Weighted clusters for the spin-1/2 Heisenberg model in a field on a bond-depleted simple cubic lattice, J = (0.6, 0.6, 0.3, 1), h = 0.8

Spins 1/2 sit on an infinite simple cubic lattice with 1/3 of its bonds removed. Its 3D cell has four sites (A, B, C1, C2), and C1(0,1,1) is C1 shifted by (0,1,1) cells. Each cell's eight bonds form four symmetry classes:
class 1, J₁ = 0.6: A–C1(0,1,1), A–C2(−1,1,0) (making three-site paths)
class 2, J₂ = 0.6: B–C1, B–C2 (making three-site paths)
class 3, J₃ = 0.3: A–C1, A–C2 (making three-site paths)
class 4, J₄ = 1: A–B(0,1,0), A–B(−1,1,1) (making chains)
H = Σ J Sᵢ·Sⱼ − h Σ Sᶻᵢ counts each bond once, with h = 0.8 and ħ = 1. Bound the ground-state energy per site, e.

Bounds are rounded outwards (lower ones down, upper ones up), and the levels in the term-by-term sum down. Gaps and percentages come from the printed numbers.

Let c₁, c₂, c₃, c₄ be the means of ⟨S·S⟩ over each class and m(A), m(B), m(C) those of ⟨Sᶻ⟩ over each letter's sites. Then e = 0.3 c₁ + 0.3 c₂ + 0.15 c₃ + 0.5 c₄ − 0.2 m(A) − 0.2 m(B) − 0.4 m(C). Let each bond take the field (4/19)|J| from an A site, 0.25 |J| from a B site and (8/15)|J| from a C site. One bond splits by its total Sᶻ, with levels −0.15 ± √(0.3² + (46/475)²), −139/1900, 709/1900 in class 1; −0.15 ± √0.097225, −0.085, 0.385 in class 2; −0.075 ± √(0.15² + (23/475)²), −139/3800, 709/3800 in class 3; −0.25 ± √(0.5² + (3/152)²), 3/152, 73/152 in class 4. Term by term, e ≥ −(1/2) × 0.4653 − (1/2) × 0.4619 − (1/2) × 0.2327 − (1/2) × 0.7504 > −0.9552.

Any state bounds e from above. These repeat a unit along the given cell vectors, perhaps with commuting or disjoint gates on top, so that interval arithmetic can evaluate them on the infinite lattice.
optimized unit | repeated by | e ≤
eight unentangled spins | (1,0,−1) (1,−1,0) (0,1,1) | −0.4056
eight spins with 16 commuting gates exp(−iθSᶻSᶻ), one a bond, in local axes | (1,0,−1) (1,−1,0) (0,1,1) | −0.4795
one 16-site cluster | (1,1,0) (1,−1,0) (1,−1,−2) | −0.4663
one 16-site cluster joined by three 4-site and one 3-site gate | (1,0,1) (1,0,−1) (1,−2,−1) | −0.4848

For Anderson's cluster bound, spread one cell's total couplings, 1.2 for c₁, 1.2 for c₂, 0.6 for c₃, 2 for c₄, −0.8 for m(A), −0.8 for m(B) and −1.6 for m(C), over the matching terms in a cluster, to make an operator W. Averaged over its symmetry copies, ⟨W⟩ = 4e in the ground state, so e ≥ λ/4 for its lowest eigenvalue λ. The weights can be tuned, and other terms added with weights that cancel over equivalent places, since neither changes that average. These are five of 38 clusters tried with tuned weights, each the best trade-off of bound and simplicity in its size range, except IV, picked as a weaker contrast:
I, A with its six neighbours and one further site: A, C1, C2, B, B(0,1,0), B(−1,1,1), C1(0,1,1), C2(−1,1,0)
II, A with its six neighbours and three further sites: A, C1, C2, B, B(0,1,0), B(−1,1,1), C1(0,1,1), C2(−1,1,0), A(0,−1,0), A(1,−1,−1)
III, a square with its eight neighbours: A, C1, B, C2, A(0,−1,0), A(1,−1,−1), B(0,1,0), B(−1,1,1), A(1,−1,0), A(0,−1,−1), C1(0,1,1), C2(−1,1,0)
IV, an octagon with four of its 17 neighbours: A, C1, A(0,−1,−1), C2(−1,0,−1), A(−1,0,−1), C1(−1,1,0), B(−1,1,0), C2(−1,1,0), A(−1,0,0), A(0,0,−1), B(−1,0,0), B(0,0,−1)
V, a square with its eight neighbours and two further sites: A, C1, B, C2, A(0,−1,0), A(1,−1,−1), B(0,1,0), B(−1,1,1), A(1,−1,0), A(0,−1,−1), C1(0,1,1), C2(−1,1,0), B(−1,1,0), B(0,1,1)

The table has certified lower bounds on e, with the number of free weights in brackets. The gap is from a row's best bound to the best trial state's energy, relative to that energy's magnitude, 0.4848.
cluster | sites | bonds by class | equal weights | tuned weights | added pair terms | added three-site terms | gap | seconds
I | 8 | 2+2+2+2 | −0.6312 | −0.5588 (2) | none free | none free | 15% | 1
II | 10 | 2+2+2+4 | −0.7019 | −0.5308 (4) | −0.5308 (6) | none free | 9.5% | 1
III | 12 | 4+2+2+4 | −0.6515 | −0.5254 (6) | −0.5253 (10) | none free | 8.4% | 3
IV | 12 | 4+2+2+4 | −0.6739 | −0.5509 (6) | −0.5504 (10) | none free | 14% | 3
V | 14 | 4+4+2+4 | −0.6192 | −0.5240 (8) | −0.5229 (20) | not run | 7.9% | 13
On V, tuned weights close 71% of the gap from −0.6192 and added pair terms 0.82%. The 10 sites of II beat the 12 of IV by 0.0196.

Number the sites of III from 1 to 12. Each row's terms share its weight evenly.
for | terms | equal weight | mean in a ground state of that W | tuned weight
c₁ | 1–11, 1–12 | 0.6 | −0.285 | 0.88
c₁ | 2–10, 4–9 | 0.6 | −0.168 | 0.32
c₂ | 2–3, 3–4 | 1.2 | −0.361 | 1.2
c₃ | 1–2, 1–4 | 0.6 | −0.248 | 0.6
c₄ | 1–7, 1–8 | 1 | −0.406 | 1.15
c₄ | 3–5, 3–6 | 1 | −0.379 | 0.85
m(A) | 1 | −0.16 | −0.359 | −0.6
m(A) | 5, 6 | −0.32 | 0.428 | −0.05
m(A) | 9, 10 | −0.32 | 0.064 | −0.15
m(B) | 3 | −4/15 | −0.272 | −0.78
m(B) | 7, 8 | −8/15 | 0.450 | −0.02
m(C) | 2, 4 | −0.8 | 0.386 | −1.27
m(C) | 11, 12 | −0.8 | 0.488 | −0.33
Equal weights let m(A) be −0.359 on site 1 but 0.428 on the equivalent site 5. Tuning gives these two terms the weights −0.60 and −0.025, and both means become −0.034 in a mixture of the tuned W's lowest states. For total Sᶻ = −1, 0, 1, 2, 3, W's lowest levels are −2.0263, −2.0790, −2.1014, −2.1012, −2.0823, and no other sector goes below the least of them. With these rounded weights, interval Cholesky factorization proves W ≥ −2.1015, so e ≥ −0.5254.

The best lower bound is the table's entry for V with added pair terms, whose certificate isn't printed. So −0.5229 ≤ e ≤ −0.4848, which is 0.0792 to 0.1173 below the unentangled state's −0.4056. Diagonalizing 16 sites with periods (2,−1,−2) (1,0,1) (0,1,0) gives an uncertified −0.4786, which the upper bound rules out for the infinite lattice.
uncertified mean | optimum of cluster V | best trial state | difference × coefficient in e
c₁ | −0.2468 | −0.2521 | −0.0016
c₂ | −0.1881 | −0.1583 | 0.0089
c₃ | −0.1622 | −0.1612 | 0.0002
c₄ | −0.4259 | −0.3705 | 0.0277
m(A) | −0.0387 | −0.0569 | 0.0036
m(B) | 0.0946 | 0.1129 | −0.0037
m(C) | 0.3597 | 0.3528 | 0.0028
The last column adds up to 0.0379, which differs from cluster V's gap of 0.0381 owing to rounding.

Retuning cluster III, without added terms, at other values of h gives these bounds, beside some of its uncertified means:
h | e ≥ | m(A) | m(B) | m(C)
0.2 | −0.4463 | −0.02 | 0.01 | 0.12
0.4 | −0.4640 | −0.02 | 0.02 | 0.23
0.6 | −0.4909 | −0.03 | 0.05 | 0.30
1 | −0.5668 | −0.03 | 0.13 | 0.40
1.2 | −0.6137 | −0.04 | 0.17 | 0.42
1.6 | −0.7169 | 0.04 | 0.18 | 0.44
Used as a trial state at another h, the original ground state has energy e + (−0.25 m(A) − 0.25 m(B) − 0.5 m(C))(h − 0.8), which can't be below that row's bound. Since e ≤ −0.4848, h = 1.6 gives 0.25 m(A) + 0.25 m(B) + 0.5 m(C) ≤ (−0.7169 + 0.4848)/(−0.8) ≤ 0.291 and h = 0.2 gives 0.25 m(A) + 0.25 m(B) + 0.5 m(C) ≥ (−0.4463 + 0.4848)/0.6 ≥ 0.064.